Gap of a frustration-free condensate with 6 modes

N bosons with annihilators a, b, c, d, e, f have the Hamiltonian H/N, where H = B₁†B₁ + B₂†B₂ + B₃†B₃ + B₄†B₄ + B₅†B₅ + B₆†B₆ and
B₁ = ac − b²
B₂ = ad − bc
B₃ = af − be
B₄ = bd − c²
B₅ = bf − ce
B₆ = cf − de
Bound the least nonzero level Δ as N → ∞.

All bounds are rounded outwards (lower ones down, upper ones up). The percentage width comes from the printed bounds.

H is a sum of positive terms hᵢⱼ, one for each pair of particles. On monomials in the creation operators it acts by differentiation, and is an integer matrix. It conserves n(b) + 2n(c) + 3n(d) − n(e) and n(b) + 2n(c) + 3n(d) + n(f). Two particles: H = [[1,−2], [−1,2]] on ac,b²; H = [[1,−1], [−1,1]] on ad,bc; H = [[1,−1], [−1,1]] on af,be; H = [[1,−2], [−1,2]] on bd,c²; H = [[1,−1], [−1,1]] on bf,ce; H = [[1,−1], [−1,1]] on cf,de; and H = 0 on any other pair. So a pair term has norm 3.

Upper bounds. A condensate φ on which every B vanishes has zero energy. Move one boson to an eigenvector of the weighted sum of ∇B∇Bᵀ/|φ|². That state is an eigenstate of H/N up to an error of order 1/√N, so each nonzero eigenvalue x is at least Δ. A search for condensates with low x gave these examples. By amplitudes a:b:c:d:e:f,
0:0:0:1:0:0 has [[1,0,0,0,0,0], [0,1,0,0,0,0], [0,0,0,0,0,0], [0,0,0,0,0,0], [0,0,0,0,1,0], [0,0,0,0,0,0]], x³(x − 1)³ = 0, so Δ ≤ 1.
0:0:0:0:1:0 has [[0,0,0,0,0,0], [0,1,0,0,0,0], [0,0,1,0,0,0], [0,0,0,1,0,0], [0,0,0,0,0,0], [0,0,0,0,0,0]], x³(x − 1)³ = 0, so Δ ≤ 1.
0:0:0:0:0:1 has [[1,0,0,0,0,0], [0,1,0,0,0,0], [0,0,1,0,0,0], [0,0,0,0,0,0], [0,0,0,0,0,0], [0,0,0,0,0,0]], x³(x − 1)³ = 0, so Δ ≤ 1.
0:0:0:0:1:1 has [[1,−1,0,0,0,0], [−1,2,−1,0,0,0], [0,−1,2,−1,0,0], [0,0,−1,1,0,0], [0,0,0,0,0,0], [0,0,0,0,0,0]]/2, x³(x − 1)(2x² − 4x + 1) = 0, so Δ ≤ (2 − √2)/2 ≤ 0.2929.
1:3:9:27:0:0 has [[810,−297,−72,27,0,0], [−297,846,−465,72,0,0], [−72,−465,334,−57,0,0], [27,72,−57,10,0,0], [0,0,0,0,819,−273], [0,0,0,0,−273,91]]/820, x³(410x − 377)(82x − 91)(410x − 623) = 0, so Δ ≤ 377/410.
8:4:2:1:24:12 has [[149,−306,12,8,−48,96], [−306,789,−348,−12,72,−144], [12,−348,816,−336,36,−72], [8,−12,−336,656,24,−48], [−48,72,36,24,21,−42], [96,−144,−72,−48,−42,84]]/805, x³(161x − 165)(129605x² − 272090x + 103521) = 0, so Δ ≤ 0.4992.

Lower bounds. H² sums products of pair terms that coincide (≥ 0), share one particle (T) or are disjoint (R ≥ 0). If T + tR ≥ κH for n particles and some fixed t, averaging over the n-subsets of N particles gives T + tR(n − 3)/(N − 3) ≥ κH(N − 2)/(n − 2). For large N the left side is at most H², so Δ ≥ κ/(n − 2). For n = 3, κ is the least generalized eigenvalue away from the zero mode. On the classes of connected states on which H acts, leaving out repeated spectra:
a²c,ab²: H = [[2,−2], [−2,2]], T = [[2,−2], [−2,2]], κ = 1
a²d,abc,b³: H = [[2,−1,0], [−2,2,−6], [0,−1,6]], T = [[2,−2,6], [−4,7,−30], [2,−5,24]], κ² − 5κ + 3 = 0, κ = (5 − √13)/2
abd,ac²,b²c: H = [[2,−2,−2], [−1,4,−2], [−1,−2,4]], T = [[3,−2,−4], [−1,10,−8], [−2,−8,12]], 3κ² − 14κ + 14 = 0, κ = (7 − √7)/3
abf,ace,b²e: H = [[2,−1,−2], [−1,2,−2], [−1,−1,4]], T = [[3,0,−6], [0,2,−4], [−3,−2,10]], 3κ² − 10κ + 6 = 0, κ = (5 − √7)/3
acf,ade,b²f,bce: H = [[3,−1,−2,−1], [−1,2,0,−1], [−1,0,4,−1], [−1,−1,−2,3]], T = [[6,−2,−6,−1], [−2,2,4,−2], [−3,2,10,−4], [−1,−2,−8,7]], 8κ³ − 43κ² + 64κ − 22 = 0, κ = 0.4908
af²,bef,ce²: H = [[2,−1,0], [−2,2,−2], [0,−1,2]], T = [[2,−2,2], [−4,4,−4], [2,−2,2]], κ(κ − 2) = 0, κ = 0
That proves nothing.
For n = 4, t = 1, κ is the least generalized eigenvalue away from the zero mode. On the worst classes of connected states on which H acts, leaving out repeated spectra:
a³d,a²bc,ab³: H = [[3,−1,0], [−3,3,−6], [0,−2,6]], T + R = [[6,−4,6], [−12,16,−36], [6,−12,30]], κ² − 7κ + 8 = 0, κ = (7 − √17)/2
a²bf,a²ce,ab²e: H = [[3,−1,−2], [−1,3,−2], [−2,−2,4]], T + R = [[8,0,−8], [0,6,−6], [−8,−6,14]], 4κ² − 21κ + 24 = 0, κ = (21 − √57)/8
a²cf,a²de,ab²f,abce,b³e: H = [[5,−1,−2,−1,0], [−1,3,0,−1,0], [−2,0,5,−1,−3], [−2,−2,−2,4,−6], [0,0,−1,−1,9]], T + R = [[20,−4,−12,−4,12], [−4,6,4,−4,6], [−12,4,22,−2,−30], [−8,−8,−4,19,−54], [4,2,−10,−9,66]], 40κ⁴ − 667κ³ + 3717κ² − 8086κ + 5464 = 0, κ = 1.225
a²f²,abef,ace²,b²e²: H = [[4,−1,0,0], [−4,3,−2,−4], [0,−1,3,−2], [0,−1,−1,6]], T + R = [[12,−5,2,4], [−20,13,−4,−24], [4,−2,6,−8], [4,−6,−4,28]], 2κ³ − 19κ² + 52κ − 37 = 0, κ = 1.107
abf²,acef,ade²,b²ef,bce²: H = [[4,−1,0,−2,0], [−2,4,−2,−2,−2], [0,−1,3,0,−1], [−2,−1,0,6,−2], [0,−1,−1,−2,5]], T + R = [[14,−4,2,−14,6], [−8,15,−8,−6,−8], [2,−4,6,4,−4], [−14,−3,4,32,−16], [6,−4,−4,−16,22]], 29κ⁴ − 392κ³ + 1777κ² − 3094κ + 1550 = 0, κ = 0.8253
acf²,adef,b²f²,bcef,bde²,c²e²: H = [[5,−1,−2,−1,0,0], [−2,3,0,−1,−2,0], [−1,0,6,−1,0,0], [−2,−1,−4,5,−2,−4], [0,−1,0,−1,5,−2], [0,0,0,−1,−1,6]], T + R = [[20,−5,−12,−5,4,4], [−10,8,8,−2,−10,8], [−6,2,28,−8,2,4], [−10,−2,−32,28,−10,−32], [4,−5,4,−5,20,−12], [2,2,4,−8,−6,28]], (κ − 2)(7κ − 32)(15κ³ − 188κ² + 690κ − 640) = 0, κ = 1.405
aef²,be²f,ce³: H = [[2,−2,0], [−2,3,−3], [0,−1,3]], T + R = [[4,−6,6], [−6,10,−12], [2,−4,6]], κ² − 4κ + 2 = 0, κ = 2 − √2
af³,bef²,ce²f,de³: H = [[3,−1,0,0], [−3,3,−2,0], [0,−2,3,−3], [0,0,−1,3]], T + R = [[6,−4,2,0], [−12,10,−8,6], [6,−8,10,−12], [0,2,−4,6]], κ(κ − 2)(κ − 4) = 0, κ = 0
That proves nothing.

Lower bounds on Δ as n grows. Knabe's version uses only the n-particle gap ε and the pair term's norm, and the other columns are κ/(n − 2):
n | largest matrix | gap ε of H ≥ | Knabe (ε − 3)/(n − 2) | t = 0 | t = 1 | t = 100 | seconds
3 | 4 | 2 | none | none | none | none | 0.05
4 | 6 | 2 | none | none | none | none | 0.09
5 | 9 | 2.354 | none | 0.118 | 0.118 | 0.118 | 0.3
7 | 18 | 2.876 | none | 0.175 | 0.175 | 0.175 | 0.7
10 | 40 | 3.675 | 0.0843 | 0.209 | 0.209 | 0.209 | 2

So 0.209 ≤ Δ ≤ 0.2929, a width of 29% of the upper bound. A worst state (uncertified) at n = 10, t = 100 has mean composition 4:1:1:4:45:45%, against 0:0:0:0:50:50% for the best condensate above.